Weighted clusters for the spin-1/2 Heisenberg model on the diamond-decorated square lattice, J = (1, 1)

Spins 1/2 sit on the infinite square lattice with every bond replaced by a bonded pair of sites, each joined to both its ends. Its 2D cell has five sites (A, B1 to B4), and B1(0,−1) is B1 shifted by (0,−1) cells. Each cell's ten bonds form two symmetry classes:
class 1, J₁ = 1: A–B1, A–B1(0,−1), A–B2, A–B2(0,−1), A–B3, A–B3(1,0), A–B4, A–B4(1,0) (making a connected net)
class 2, J₂ = 1: B1–B2, B3–B4 (making dimers)
H = Σ J Sᵢ·Sⱼ counts each bond once, with ħ = 1. Bound the ground-state energy per site, e.

Bounds are rounded outwards (lower ones down, upper ones up), and a tiny safety margin can shift even round values. Gaps and percentages come from the printed numbers.

Let c₁, c₂ be the means of ⟨S·S⟩ over each class. Then e = 1.6 c₁ + 0.4 c₂. Adding angular momenta shows 8c₁ ≥ −5/2 on an eight-arm star and 2c₁ + c₂ ≥ −3/4 on a triangle (A, B1, B2). Multiplying by 0.1 and 0.4 and summing gives e ≥ −0.5500.

Any state bounds e from above. These repeat a unit along the given cell vectors, perhaps with commuting or disjoint gates on top, so that interval arithmetic can evaluate them on the infinite lattice.
optimized unit | repeated by | e ≤
five unentangled spins | (1,0) (0,1) | −0.3 + 10⁻⁶
five spins with 10 commuting gates exp(−iθSᶻSᶻ), one a bond, in local axes | (1,0) (0,1) | −0.3878
one 15-site cluster | (1,0) (0,3) | −0.3921
one 15-site cluster joined by three 4-site gates | (1,0) (0,3) | −0.3921

For Anderson's cluster bound, spread one cell's total couplings, 8 for c₁ and 2 for c₂, over the matching terms in a cluster, to make an operator W. Averaged over its symmetry copies, ⟨W⟩ = 5e in the ground state, so e ≥ λ/5 for its lowest eigenvalue λ. The weights can be tuned, and other terms added with weights that cancel over equivalent places, since neither changes that average. These are six of 45 clusters tried with tuned weights, each the best trade-off of bound and simplicity in its size range, except IV, picked as a weaker contrast:
I, a triangle with two of its seven neighbours: A, B1, B2, B1(0,−1), B2(0,−1)
II, A with seven of its eight neighbours: A, B1(0,−1), B2(0,−1), B1, B3, B3(1,0), B4, B4(1,0)
III, A with its eight neighbours: A, B1, B2, B3, B4, B1(0,−1), B2(0,−1), B3(1,0), B4(1,0)
IV, a class-1 octagon with four of its 20 neighbours: A, B1, A(0,1), B3(0,1), A(−1,1), B1(−1,0), A(−1,0), B3, B2, B4, B2(−1,0), B4(0,1)
V, A with its eight neighbours and four further sites: A, B1, B2, B3, B4, B1(0,−1), B2(0,−1), B3(1,0), B4(1,0), A(1,0), A(−1,0), A(0,1), A(0,−1)
VI, a class-2 bond with its two neighbours and twelve further sites: B1, B2, A, A(0,1), B1(0,1), B1(0,−1), B2(0,1), B2(0,−1), B3, B4, B3(1,0), B3(0,1), B4(1,0), B4(0,1), B3(1,1), B4(1,1)

The table has certified lower bounds on e, with the number of free weights in brackets. The gap is from a row's best bound to the best trial state's energy, relative to that energy's magnitude, 0.3921.
cluster | sites | bonds by class | equal weights | tuned weights | added pair terms | added four-site terms | gap | seconds
I | 5 | 4+2 | −0.5001 | none free | none free | none free | 28% | <0.1
II | 8 | 7+3 | −0.4715 | −0.4305 (5) | −0.4249 (12) | −0.4172 (87) | 6.4% | 0.2
III | 9 | 8+4 | −0.4001 | none free | none free | none free | 2.0% | <0.1
IV | 12 | 16+4 | −0.5001 | none free | none free | none free | 28% | <0.1
V | 13 | 16+4 | −0.5131 | −0.4001 (1) | none free | none free | 2.0% | 0.6
VI | 16 | 16+7 | −0.4429 | −0.4001 (4) | −0.4001 (8) | not run | 2.0% | 6
The 9 sites of III beat the 12 of IV by 0.1.

Number the sites of III from 1 to 9. Equal weights put 1 for c₁ on 1–2, 1–3, 1–4, 1–5, 1–6, 1–7, 1–8, 1–9; 0.5 for c₂ on 2–3, 4–5, 6–7, 8–9. For total Sᶻ = 3/2, 5/2, 7/2, 9/2, W's lowest levels are −2.0000, −2.0000, −2.0000, 2.5000, and no other sector goes below the least of them. Interval Cholesky factorization proves W ≥ −2.0001, so e ≥ −0.4001.

So −0.4001 ≤ e ≤ −0.3921, which is 0.0921 to 0.1001 below the unentangled state's −0.3. Diagonalizing 20 sites with periods (2,0) (0,2) gives an uncertified −0.4000.
uncertified mean | optimum of cluster III | best trial state | difference × coefficient in e
c₁ | −0.1958 | −0.1409 | 0.0878
c₂ | −0.2167 | −0.4167 | −0.0800
The last column adds up to 0.0078, which differs from cluster III's gap of 0.0080 owing to rounding.

Reusing cluster III, without added terms, at other values of J₂ gives these bounds, beside its uncertified means:
J₂ | e ≥ | c₁ | c₂
0.25 | −0.4751 | −0.31 | 0.25
0.5 | −0.4501 | −0.31 | 0.25
0.75 | −0.4251 | −0.31 | 0.25
1.25 | −0.4501 | −0.12 | −0.50
1.5 | −0.5001 | −0.12 | −0.50
2 | −0.6001 | −0.10 | −0.55
Used as a trial state at another J₂, the original ground state has energy e + (0.4 c₂)(J₂ − 1), which can't be below that row's bound. Since e ≤ −0.3921, J₂ = 2 gives c₂ ≥ (−0.6001 + 0.3921)/0.4 ≥ −0.520.